Moment hierarchy for the transverse-field Ising ferromagnet on the bilayer triangular lattice, J = (−0.6, −1), h = 3.5

Spins 1/2 with Pauli matrices X, Y, Z sit on the infinite bilayer triangular lattice. Its 2D cell has two sites (A1, A2), and A1(1,0) is A1 shifted by (1,0) cells. Each cell's seven bonds form two symmetry classes:
class 1, J₁ = −0.6: A1–A1(1,0), A1–A1(0,1), A1–A1(1,−1), A2–A2(1,0), A2–A2(0,1), A2–A2(1,−1) (in a layer, making separate nets)
class 2, J₂ = −1: A1–A2 (rungs, making dimers)
H = Σ J ZᵢZⱼ − h Σ Xᵢ counts each bond once, with h = 3.5. Bound the ground-state energy per site, e.

Bounds and proved ranges are rounded outwards (lower ends down, upper ends up). Gaps and percentages come from the printed numbers.

Let z₁, z₂ be the means of ⟨ZZ⟩ over each class and x that of ⟨X⟩ over the sites. Then e = −1.8 z₁ − 0.5 z₂ − 3.5 x. Squares give a first bound. Products are symmetrized, so that anticommuting strings cancel, and a string outside H is bounded by ±1.
Call A1 site 0 and A1(1,0), A1(−1,0), A1(0,1), A1(0,−1), A1(1,−1), A1(−1,1), A2 sites 1 to 7, with T₁ = Z₀Z₁+Z₀Z₂+Z₀Z₃+Z₀Z₄+Z₀Z₅+Z₀Z₆, T₂ = Z₀Z₇ and T₃ = X₀. For V = −1.2 + 0.09 T₁ + 0.15 T₂ + T₃,
  0 ≤ V² = 1.44 − 0.216 T₁ − 0.36 T₂ − 2.4 T₃ + 0.0081 T₁² + 0.027 T₁T₂ + 0.18 T₁T₃ + 0.0225 T₂² + 0.3 T₂T₃ + T₃².
On average T₁ = 6z₁, T₂ = z₂, T₃ = x, T₁² ≤ 24 + 12z₁, T₁T₂ ≤ 6, T₁T₃ = 0, T₂² = 1, T₂T₃ = 0 and T₃² = 1, so −1.1988 z₁ − 0.36 z₂ − 2.4 x ≥ −2.8189.
Multiplying by 35/24 gives e ≥ −4.1109 + R, with the remainder R = −0.05175 z₁ + 0.025 z₂. Since z₁ ≤ 1 and z₂ ≥ −1, R ≥ −0.07675. So e ≥ −4.1877.

Any state bounds e from above. These repeat a unit along the given cell vectors, perhaps with commuting or disjoint gates on top, so that interval arithmetic can evaluate them on the infinite lattice.
optimized unit | repeated by | e ≤
two unentangled spins | (1,0) (0,1) | −3.6315
two spins with 7 commuting gates exp(−iθSᶻSᶻ), one a bond, in local axes | (1,0) (0,1) | −3.6691
one 16-site cluster | (3,−2) (1,2) | −3.6582
one 16-site cluster joined by four 4-site gates | (2,0) (2,−4) | −3.6686

The matrix ⟨P†Q⟩ over any list of operators is positive semidefinite in every state. A ground state averaged over symmetries keeps its energy, so entries can be equated under translations and 24 point operations, and many vanish or coincide by spin symmetries and time reversal. Optimizing over the remaining entries, or moments, is a semidefinite program, whose dual certificate is verified in interval arithmetic. The list is centred on A1, with 1 included, and reach is the sum of an operator's sites' distances from the centre, in bonds. For example, with A1, A1(1,0), A2, A1(−1,0) as sites 0 to 3, the matrix's real part includes
P \ Q | Z₀ | Z₁ | Z₂ | Z₃ | iY₀
Z₀ | 1 | z₁ | z₂ | z₁ | x
Z₁ | z₁ | 1 | ⟨Z₁Z₂⟩ | ⟨Z₁Z₃⟩ | 0
Z₂ | z₂ | ⟨Z₁Z₂⟩ | 1 | ⟨Z₁Z₂⟩ | 0
Z₃ | z₁ | ⟨Z₁Z₃⟩ | ⟨Z₁Z₂⟩ | 1 | 0
iY₀ | x | 0 | 0 | 0 | 1

rung | operators added (how many) | moments | e ≥ | relative gap to −3.6691 | uncertified z₁, z₂, x | seconds
1 | X, Y, Z to reach 1 (24); H's own bond strings to reach 1 (7) | 21 | −3.7884 | 3.3% | 0.40, 0.43, 0.81 | <0.1
2 | X, Y, Z to reach 2 (78); H's own bond strings to reach 2 (13) | 65 | −3.7206 | 1.4% | 0.39, 0.41, 0.81 | <0.1
3 | other Pauli strings on bonds to reach 2 (104) | 218 | −3.7021 | 0.90% | 0.35, 0.38, 0.82 | 0.2
4 | products of spins two steps apart to reach 2 (297) | 931 | −3.6953 | 0.71% | 0.34, 0.36, 0.83 | 2
5 | X, Y, Z to reach 5 (456); H's own bond strings to reach 5 (121) | 2876 | −3.6826 | 0.37% | 0.35, 0.37, 0.82 | 24

Starting from rung 4's −3.6953, each group of operators is either dropped or extended by one shell, and the extensions' gains were used to choose rung 5:
operators | e ≥ if dropped | next reach (how many) | moments | e ≥ if extended
X, Y, Z | −3.6984 | 3 (168) | 1284 | −3.6867
H's own bond strings | −3.6957 | 3 (43) | 1082 | −3.6950
other Pauli strings on bonds | −3.7008 | 3 (344) | 1886 | −3.6923
products of spins two steps apart | −3.7021 | 3 (621) | 2231 | −3.6924
Dropping products of spins two steps apart costs most, 0.0068 or 26% of that rung's gap. Of the extensions that were run, that of X, Y, Z gains most, 0.0086 or 33% of that rung's gap.

Rung 5 raises the −4.1877 worked out above to −3.6826, with a separate certificate that isn't printed. So −3.6826 ≤ e ≤ −3.6691, which is 0.0376 to 0.0511 below the unentangled state's −3.6315. Quantum Monte Carlo on 968 sites at temperature 1/10 gives an uncertified −3.6739 ± 0.0012. Minimizing and maximizing a mean under rung 4 and e ≤ −3.6691 bounds it too.
symmetry-averaged mean | rung 5, uncertified | best trial state | proved range
z₁ | 0.347 | 0.363 | 0.164 to 0.508
z₂ | 0.372 | 0.381 | 0.171 to 0.532
x | 0.820 | 0.807 | 0.713 to 0.935
ZZ on A1–A2(1,0) (2 steps) | 0.314 | not run | 0.109 to 0.492
ZZ on A1–A1(1,1) (2 steps) | 0.304 | not run | 0.099 to 0.490
ZZ on A1–A2(1,1) (3 steps) | 0.298 | not run | 0.086 to 0.494
ZZ on A1–A2(2,0) (3 steps) | 0.295 | not run | not run
ZZ on A1–A2(2,1) (4 steps) | 0.288 | not run | not run

At other values of h, rung 4 and a state with commuting gates, its repeating unit and angles chosen afresh for each row, give these bounds, beside the rung's uncertified means:
h | e ≥ | e ≤ | relative gap | z₁ | z₂ | x | ZZ on A1–A2(1,0)
0.5 | −2.3273 | −2.3271 | 0.0086% | 0.99 | 0.99 | 0.11 | 0.99
1.5 | −2.5467 | −2.5457 | 0.039% | 0.89 | 0.89 | 0.33 | 0.89
2.5 | −2.9958 | −2.9885 | 0.24% | 0.68 | 0.69 | 0.57 | 0.67
4.5 | −4.6098 | −4.5941 | 0.34% | 0.12 | 0.15 | 0.96 | 0.07
5.5 | −5.5827 | −5.5763 | 0.11% | 0.08 | 0.10 | 0.98 | 0.03
7.5 | −7.5572 | −7.5552 | 0.026% | 0.05 | 0.07 | 0.99 | 0.01